Bound states of a waveguide junction with four leads

← A · · ↑
· B C D E
· · ↓ · ↓

The lettered columns are 2, 2, 3 and 2 wide, and the rows, from the top, 2 and 3 high. Each arrow continues its row or column to infinity. With hard walls, bound the eigenvalues λₙ of −∇² below the continuum.

Bounds are rounded outwards (lower ones down, upper ones up). Gaps and binding energies come from the printed numbers.

The leads are 2 wide, so the continuum's edge is π²/4 = 2.467401. Cutting off the leads and separating these pieces, with Neumann conditions on all sides that aren't entirely wall, can only lower any level that lies below the edge:

piece | size | hard on | levels/π²
A | 2×2 | right, top | (1/4)² + (1/4)² = 1/8; too high: (1/4)² + (3/4)² = 5/8
B | 2×3 | left, bottom | (1/4)² + (1/6)² = 13/144; too high: (1/4)² + (1/2)² = 5/16
C | 2×3 | top | 0 + (1/6)² = 1/36; too high: 0 + (1/2)² = 1/4
D | 3×3 | bottom, top | 0 + (1/3)² = 1/9; (1/3)² + (1/3)² = 2/9; too high: 0 + (2/3)² = 4/9
E | 2×3 | right | (1/4)² + 0 = 1/16; (1/4)² + (1/3)² = 25/144; too high: (1/4)² + (2/3)² = 73/144

With seven values below 1/4, at most seven levels lie there. Hard walls around BCDE (9×3, with 10/81, 13/81 and 2/9) prove at least three.

Cut each lead off. A hard wall at the cut raises the levels. A Robin wall with the coefficient κ = √(t − ε), where t is that lead's threshold, can only lower any level that lies below the energy ε. With ε at the edge, finite elements (Lehmann–Goerisch from below, Ritz from above) bracket the count:

lead kept, in widths | Robin levels ≥ | hard levels ≤ | count | time
0 | 0.9238, 1.161, 1.766, 2.112, 2.676 | 1.199, 1.524, 2.091, 2.864 | 3 to 4 | 0.3 s
1/2 | 1.058, 1.329, 1.868, 2.242, 2.620 | 1.082, 1.369, 1.921, 2.463, 2.970 | 4 | 0.3 s
3/2 | 1.069, 1.348, 1.890, 2.295, 2.538 | 1.071, 1.350, 1.894, 2.332, 2.719 | 4 | 0.4 s

Putting ε at each level gives the lower bounds below, and trial tails that decay at the rate κ give the upper ones. Binding is the edge minus the upper bound.

n | κ | lower | upper | binding/edge | gap/binding
1 | 1.181 | 1.07010 | 1.07012 | 56.6% | 0.0014%
2 | 1.057 | 1.34870 | 1.34872 | 45.3% | 0.0018%
3 | 0.7584 | 1.89197 | 1.89200 | 23.3% | 0.0052%
4 | 0.3957 | 2.31067 | 2.31073 | 6.35% | 0.038%

So exactly four levels lie below the edge. The maps give the trial probabilities in percent (uncertified), with the sign of ψ, or ± where both signs matter.

n = 1, with 2% in the leads:
 1  ·  ·  ·
12 43 36  6

n = 2, with 4% in the leads:
 −1   ·   ·   ·
−12 −17 +32 +34

n = 3, with 5% in the leads:
 +8   ·   ·   ·
+29 ±11 ±28 +19

n = 4, with 30% in the leads:
+27   ·   ·   ·
 ±9 −11 +15  −8